The third [3,1]P° level of four electrons on a many-valley donor of charge 4, by projecting the repulsion

In an isotropic effective-mass model, four electrons with spin and valley labels are bound to a fixed charge Z = 4. In the continuum and in effective hartree, H = Σᵢ(pᵢ²/2 − 4/rᵢ) + Σᵢ<ⱼ 1/rᵢⱼ. The sector [3,1]P° has an orbital function of Young symmetry [3,1] (three electrons can share an orbital, but not four), L = 1 and odd parity, with multiplets at E₁ ≤ E₂ ≤ …. Enclose E₃.

Bounds and ranges are rounded outwards (lower ends down, upper ends up), with the blocks' levels rounded down. The shares kept and each step's gap come from the printed numbers.

Without repulsion the orbitals lie at −8/n², and [3,1]P° begins with 1s³2p at −26; 1s³3p at −24.889; 1s³4p at −24.5; 1s³5p at −24.32. So E₃ ≥ −24.5. As Z → ∞ the third level becomes 1s³4p. The hydrogenic Slater integrals of 1s³4p, in units of Z, are F⁰ = 5/8 for 1s²; F⁰ = 120149/1953125, G¹ = 270144/48828125 for 1s4p.

For a projector P on pair functions, Cauchy–Schwarz gives 1/r₁₂ ≥ P(P r₁₂ P)⁻¹P (Bazley). With a single function this replaces ⟨1/r₁₂⟩ by 1/⟨r₁₂⟩. At Z = 4 the six pairs of 1s³4p [3,1]P° are:
pair | number | ⟨1/r₁₂⟩ | ⟨r₁₂⟩ | share kept
1s² [2]S | 3 | F⁰ = 2.500 | 0.5469 | 73%
1s4p [1,1]P° | 2 | F⁰ − G¹/3 = 0.2387 | 5.768 | 73%
1s4p [2]P° | 1 | F⁰ + G¹/3 = 0.2534 | 5.763 | 68%
Summed over pairs, that keeps 6.01 of a repulsion of 8.23.

Let P cover all pairs from 1s, 2p–4p, so that an electron outside this set feels no repulsion. Lower all omitted orbitals of each l to the first of them, written for instance ≥5p (Fox). This comparison Hamiltonian splits into blocks. The inner block, with all four in the set, has 48 states, starting at −18.616, −18.458 and −17.751. The others have infinitely degenerate levels. Here are the lowest few, one for each symmetry of the core, which is named by its largest component:
1s³ [3]S + ≥5p: −18.482 − 8/25 ≥ −18.802
1s²2p [2,1]P° + ≥2s: −14.720 − 8/4 ≥ −16.720
1s²2p [3]P° + ≥2s: −14.689 − 8/4 ≥ −16.689
1s² [2]S + ≥2s, ≥5p: −14.161 − 8/4 − 8/25 ≥ −16.481
The first undercuts −17.751, so E₃ ≥ −18.802.

Next we add hydrogenic shells or compact orbitals r^(l+j) exp(−8r), j = 0, 1, …, whose one-electron levels are also replaced by lower bounds. Compact (1,1) means one s and one p in all. At each step E₃ lies above the lesser of the two block columns, and below full CI in the same orbitals, all verified in interval arithmetic. Gaps are relative to 7.185, the best CI energy's rise above −24.5, and times leave out the integrals and the other moves.
step | added | states | inner block's third level | lowest other block | CI | gap | seconds | other moves tried, and their gaps
1 | 1s, 2p–4p | 48 | −17.751 | [3]S + ≥5p at −18.802 | −14.988 | 53% | 0.08 | –
2 | 5p–6p | 205 | −18.485 | [3]S + ≥7p at −18.643 | −16.502 | 30% | 0.07 | compact (1,1): 40%
3 | compact (1,1) | 720 | −17.868 | [3]S + ≥7p at −18.024 | −16.783 | 17% | 0.2 | 7p–8p: 28%
4 | compact (2,2,1) | 3066 | −17.562 | [3]S + ≥7p at −17.718 | −17.096 | 8.7% | 2.2 | 7p–8p: 16%
5 | compact (3,3,2,1) | 10204 | −17.441 | [3]S + ≥7p at −17.598 | −17.225 | 5.2% | 15 | 7p–8p: 7.2%
6 | compact (5,4,3,2) | 29592 | −17.391 | [3]S + ≥7p at −17.549 | −17.285 | 3.7% | 34 | 7p–8p: 3.8%
7 | 7p | 36918 | −17.413 | [3]S + ≥8p at −17.510 | −17.315 | 2.7% | 21 | –
Step 2 moves the limiting block's ≥5p to ≥7p, worth 8(1/25 − 1/49) = 0.157, and the bound, now set by [3]S + ≥7p, gains 0.159. Step 7 moves the limiting block's ≥7p to ≥8p, worth 8(1/49 − 1/64) = 0.0383, and the bound, now set by [3]S + ≥8p, gains 0.039. The block [3]S + ≥8p still limits the last step. Further shells weren't added, within the limits set on the ladder. Thus −17.510 ≤ E₃ ≤ −17.315, from step 7.

These diagnostics are uncertified, and use unrounded values. The last CI state's repulsion of 6.23 comes mainly from the pair symmetries below. The fourth column is the share that the projection misses in each step's own CI state. The last is how far the third inner level, whichever state that then is, falls if this symmetry's repulsion is dropped.
symmetry | pairs | repulsion | missed at steps 1–7 | fall
[2]S | 2.99 | 5.92 | 26%, 26%, 6.5%, 2.7%, 1.8%, 1.4%, 1.4% | 6.61
[1,1]P° | 2.00 | 0.195 | 24%, 2.0%, 1.9%, 1.8%, 1.7%, 1.5%, 0.81% | 0.257
[2]P° | 1.00 | 0.112 | 32%, 2.7%, 2.9%, 2.3%, 1.9%, 1.7%, 1.1% | 0.120
In all 0.085 is missed, 97% of it in [2]S pairs, against a last gap of 0.195 that includes a drop of 0.097 to the block [3]S + ≥8p. Traces aside, the CI state (in brackets, the inner block's) has 2.993 (2.994) s and 1.007 (1.006) p electrons, and in unscreened orbitals it includes 37% (42%) 1s³7p, 29% (27%) 1s³6p, 9.1% (9.4%) 1s³4p and 8.6% (5.8%) 1s³5p.

The [3,1]P° continuum starts at the lowest [3]S level of three electrons, which a separate calculation puts in [−17.30, −17.29]. So E₃ is bound by 0.01 to 0.22. Step 7's other eigenvalues put E₁ in [−17.520, −17.417] and E₂ in [−17.510, −17.346]. With the inner block's next level in place of its third, the best step gives only E₄ ≥ −17.510, which proves no gap above E₃.

Beyond first order, Δ = E₃ + (49/32)Z² − 2.05770Z lies in [−1.241, −1.045]. Projection and CI at other charges give:
Z = 6 (1s, 2p–7p + 14 compact): E₃ in [−43.997, −43.831], Δ in [−1.219, −1.052]
Z = 10 (1s, 2p–6p + 14 compact): E₃ in [−133.939, −133.583], Δ in [−1.391, −1.035]